A one-dimensional cluster A₂B₂ with contact forces

The real line holds two bosons A of mass 3 and two bosons B of mass 2. H = Σpᵢ²/2mᵢ + Σgᵢⱼδ(xᵢ − xⱼ) over six pairs (ħ = 1), where g(AA) = −3, g(AB) = −1 and g(BB) = −3. Is A₂B₂ stable, and where is the bottom E of its spectrum?

Decimal bounds, including those on the margin of stability, are rounded outwards (lower ones down, upper ones up). Percentages come from the printed bounds.

A pair of reduced mass μ has the cusp exp(−κ|x|), with κ = −μg: κ(AA) = 3 × 3/2 = 9/2, κ(AB) = 1 × 6/5 = 6/5 and κ(BB) = 3 × 1 = 3. So A₂ is bound at −½ × 9/2 × 3 = −27/4, AB is bound at −½ × 6/5 × 1 = −3/5 and B₂ is bound at −½ × 3 × 3 = −9/2.

Hall–Post: the internal kinetic energy is the sum of the pairs' relative ones with weights (mᵢ + mⱼ)/10, and each weight divides that pair's energy. That gives E ≥ −(27/4)/(3/5) − 4 × (3/5)/(1/2) − (9/2)/(2/5) = −273/10 = −27.3000.

Barta: E is at least the least Hψ/ψ of any positive ψ. The product ψ of the six cusps cancels every δ, and decays in each gap at the rate a = Σκ of the pairs spanning it. With vᵢ = −∂ᵢ ln ψ/mᵢ, the four orderings up to reflection have
ordering | a | v | Hψ/ψ = −Σ½mv² | probability, rounded to sum to 1
AABB | 69/10, 24/5, 27/5 | −23/10, 7/10, −3/10, 27/10 | −1587/200 − 147/200 − 9/100 − 729/100 = −321/20 | 0.5040
ABAB | 69/10, 99/10, 27/5 | −23/10, −3/2, 3/2, 27/10 | −1587/200 − 9/4 − 27/8 − 729/100 = −417/20 | 0.2443
ABBA | 69/10, 99/10, 69/10 | −23/10, −3/2, 3/2, 23/10 | −1587/200 − 9/4 − 9/4 − 1587/200 = −2037/100 | 0.0956
BAAB | 27/5, 99/10, 27/5 | −27/10, −3/2, 3/2, 27/10 | −729/100 − 27/8 − 27/8 − 729/100 = −2133/100 | 0.1561
The least value, in BAAB, proves E ≥ −2133/100 = −21.3300. The probabilities go as 1/Πa, halved for ABBA and BAAB with no separate mirror image, and averaging with their unrounded values gives E ≤ −18.4600.

The v need not be a gradient. Squaring ∂ᵢ + mᵢvᵢ proves E ≥ −max Σ½mv² whenever the separation speeds of two neighbours, before and after their exchange, add up to at least −2g: 6 for AA, 2 for AB and 6 for BB. The optimum rounds to this, with v reversed and negated in mirror images.
ordering | v | Σ½mv²
AABB | −2.5, 0.5, −0.01, 2.99 | 18.6902
ABAB | −2.26, −1.2, 1.31, 2.64 | 18.64515
ABBA | −2.17, −1.5, 1.5, 2.17 | 18.6267
BAAB | −2.44, −1.5, 1.5, 2.44 | 18.6572
In AABB, for instance, AA has 2 × 3 = 6, AB has −0.51 + 2.51 = 2 with ABAB and BB has 2 × 3 = 6. Hence E ≥ −18.6902.

For an upper bound, let the rate in a gap depend freely on the two groups that it separates: a = 7.1 for A–AB₂, 5.5 for B–A₂B, 5.5 for A₂–B₂ and 9.7 for AB–AB.
ordering | probability | v | Σ½mv² | contacts Σga
AABB | 0.4646 | −71/30, 8/15, 0, 2.75 | 16.39 | −21.3 − 5.5 − 16.5 = −43.3
ABAB | 0.2634 | −71/30, −1.3, 1.4, 2.75 | 20.59 | −7.1 − 9.7 − 5.5 = −22.3
ABBA | 0.1020 | −71/30, −1.3, 1.3, 71/30 | 20.18 | −7.1 − 29.1 − 7.1 = −43.3
BAAB | 0.1700 | −2.75, −1.4, 1.4, 2.75 | 21.01 | −5.5 − 29.1 − 5.5 = −40.1
The unrounded entries give E ≤ −18.5549, and sums of 3, 8 and 24 such functions, with identical particles told apart and then symmetrized, give −18.5741, −18.6002 and −18.6122 (1.3 s).

Against E ≤ −18.6122, relative gaps are 47% for Hall–Post, 15% for Barta and 0.28% for the unrounded v, whose bound is −18.6645 (10 ms). Uncertified, the optimum's multipliers (and the trial state) give probability 0.423 (0.444) to AABB, 0.275 (0.265) to ABAB and 0.191 (0.182) to BAAB, the trial state's three likeliest orderings, while ⟨δ⟩ is 4.96 (4.95) for AA, 2.92 (2.92) for AB and 3.59 (3.57) for BB.

The same bound on the fragments gives thresholds of −45/4 for A₂ + B₂, at least −9.0752 for B + A₂B, at least −6.8368 for A + AB₂ and −6/5 for AB + AB. So A₂B₂ is stable, by at least 7.3622 and at most 7.4145, against A₂ + B₂.